Cutting [7]phenacene into fragments: lower bounds in the Hubbard model

The molecule is C₃₀H₁₈, with the SMILES c1ccc2c(c1)ccc1c2ccc2c1ccc1c3ccc4ccccc4c3ccc12. Its 30 carbons, numbered in that order, have one π orbital each, and the 36 bonds are 1–2–3–4–5–6, 7–8–…–30, 1–6, 4–10, 5–7, 9–14, 13–30, 17–30, 18–27 and 21–26. The Hamiltonian is H = −t Σ hᵢⱼ + U Σ nᵢ↑nᵢ↓, where hᵢⱼ = Σσ (c†ᵢσ cⱼσ + h.c.) hops along a bond. Here t = 1 and U = 4, so energies are in units of t.

We bound E₀, the lowest energy of this finite lattice model with 30 π electrons, using interacting pieces of at most six atoms.

Bounds are rounded outwards (lower ones down, upper ones up), unless marked “about”. Gaps and percentages come from the printed numbers.

From above, the best determinant found, which breaks spin symmetry with |n↑ − n↓| up to 0.77, gives −16.547 and a matrix-product state of bond dimension 300 gives E₀ ≤ −20.125, with a hopping energy of −34.6. For a lower bound, put xᵢ = nᵢ − 1 and qᵢ = xᵢ²/2. Since Σxᵢ = 0, the on-site terms equal 4Σqᵢ. If H is cut into pieces, E₀ is at least the sum of their lowest eigenvalues, each taken over all electron numbers N and spins S (Anderson's bound).

Start with the bonds. Each term is shared equally among those of the 36 pieces that contain it. Like pieces share a row.

piece | how many | N, S | energy ≥
−h₁₂ + 2(q₁ + q₂) | 11 | 2, 0 | −1.2361
−h₃₄ + 2q₃ + (4/3)q₄ | 14 | 2, 0 | −1.3334
−h₄₅ + (4/3)(q₄ + q₅) | 11 | 2, 0 | −1.4416

So E₀ ≥ −11×1.2361 − 14×1.3334 − 11×1.4416 = −48.1223. The pieces' ground states disagree: ⟨q₄⟩ is 0.154 in {3, 4} but 0.171 in {4, 10} (the symmetry-averaged trial state has 0.134). Moving a little of a term to the piece where it contributes the higher energy raises the sum.

The next table tunes the shares, then adds a free-electron piece that spans the whole graph (its minimum is −Σ|one-electron levels|), and then lets overlapping pieces trade terms Sᵢ·Sⱼ, xᵢxⱼ and longer hops that cancel in the sum.

pieces | how many | atoms in each | equal | tuned | free piece | trades | gap/hopping energy | seconds
bonds | 36 | 2 | −48.13 | −48.01 | −35.47 | −35.47 | 44% | 2.5
stars (an atom and its neighbours) | 30 | 3–4 | −28.38 | −24.72 | −24.72 | −24.63 | 13% | 4.6
connected triples | 54 | 3 | −31.75 | −28.94 | −28.06 | −28.04 | 23% | 13
hexagons | 7 | 6 | −26.54 | −26.46 | −25.74 | −25.61 | 16% | 9.0
connected sets of four | 95 | 4 | −31.58 | −24.19 | −24.19 | −23.34 | 9.3% | 91
bonds with all their neighbours | 36 | 4–6 | −27.83 | −23.57 | −23.57 | −22.58 | 7.1% | 57

For the bonds with all their neighbours, the three steps remove 55%, 0% and 13% of the equal shares' gap. The stars end above the hexagons, although the latter have up to six atoms. Without the free piece, the tuned bonds do worse than simply dropping U, which gives about −42.44.

Here is a whole certificate on the stars, with the shares from the column “tuned” rounded. Copies are images under the twofold symmetry of H. A piece's slack is its mean in the symmetry-averaged trial state less its bound.

piece | copies | N, S | energy ≥ | slack
−0.5h₁₂ − 0.6h₂₃ − 0.2q₁ + 3.7q₂ + 0.8q₃ | 2 | 2, 0 or 4, 0 | −0.814 | 0.129
−0.5h₁₂ − 0.6h₁₆ + 3.8q₁ − 0.2q₂ + q₆ | 2 | 2, 0 or 4, 0 | −0.777 | 0.123
−0.4h₁₆ − 0.3h₅₆ + 0.4q₁ − 0.1q₅ + 2.4q₆ | 2 | 2, 0 or 4, 0 | −0.530 | 0.098
−0.4h₂₃ − 0.3h₃₄ + 0.5q₂ + 2.6q₃ − 0.1q₄ | 2 | 2, 0 or 4, 0 | −0.495 | 0.096
−0.7h₃₄ − 0.5(h₄₅ + h₄,₁₀) + 0.6q₃ + 4.2q₄ | 2 | tie, 3 to 5 electrons | −1.118 | 0.227
−0.5h₄₅ − 0.7h₅₆ − 0.6h₅₇ − 0.1q₄ + 4.2q₅ + 0.6q₆ + 0.3q₇ | 2 | 3, 1/2 or 5, 1/2 | −1.200 | 0.235
−0.5(h₄,₁₀ + h₉,₁₀) − 0.6h₁₀,₁₁ + 4.1q₁₀ + 0.4q₁₁ | 2 | tie, 3 to 5 electrons | −1.043 | 0.222
−0.4h₅₇ − 0.5h₇₈ − 0.1q₅ + 2.9q₇ + 0.6q₈ | 2 | 3, 1/2 | −0.675 | 0.112
−0.5h₇₈ − 0.4h₈₉ + 0.8q₇ + 3q₈ − 0.1q₉ | 2 | 3, 1/2 | −0.641 | 0.106
−0.6h₈₉ − 0.5(h₉,₁₀ + h₉,₁₄) + 0.4q₈ + 4.1q₉ | 2 | tie, 3 to 5 electrons | −1.043 | 0.225
−0.5(h₉,₁₄ + h₁₃,₁₄) − 0.6h₁₄,₁₅ + 4.1q₁₄ + 0.4q₁₅ | 2 | tie, 3 to 5 electrons | −1.043 | 0.222
−0.4h₁₀,₁₁ − 0.5h₁₁,₁₂ − 0.1q₁₀ + 2.9q₁₁ + 0.7q₁₂ | 2 | 3, 1/2 | −0.663 | 0.110
−0.5h₁₁,₁₂ − 0.4h₁₂,₁₃ + 0.7q₁₁ + 2.9q₁₂ − 0.1q₁₃ | 2 | 3, 1/2 | −0.663 | 0.111
−0.6h₁₂,₁₃ − 0.5(h₁₃,₁₄ + h₁₃,₃₀) + 0.4q₁₂ + 4.1q₁₃ | 2 | tie, 3 to 5 electrons | −1.043 | 0.221
−0.4h₁₄,₁₅ − 0.5h₁₅,₁₆ − 0.1q₁₄ + 2.9q₁₅ + 0.7q₁₆ | 2 | 3, 1/2 | −0.663 | 0.110

So E₀ ≥ −2×0.814 − 2×0.777 − 2×0.530 − 2×0.495 − 2×1.118 − 2×1.200 − 2×1.043 − 2×0.675 − 2×0.641 − 2×1.043 − 2×1.043 − 2×0.663 − 2×0.663 − 2×1.043 − 2×0.663 = −24.822. The slacks of all copies add up to 4.694, which is this certificate's gap up to rounding, and 10% of that lies in the piece on {4, 5, 6, 7} and its image. The best entry in the table of all the cuts gives −22.58 ≤ E₀ ≤ −20.125.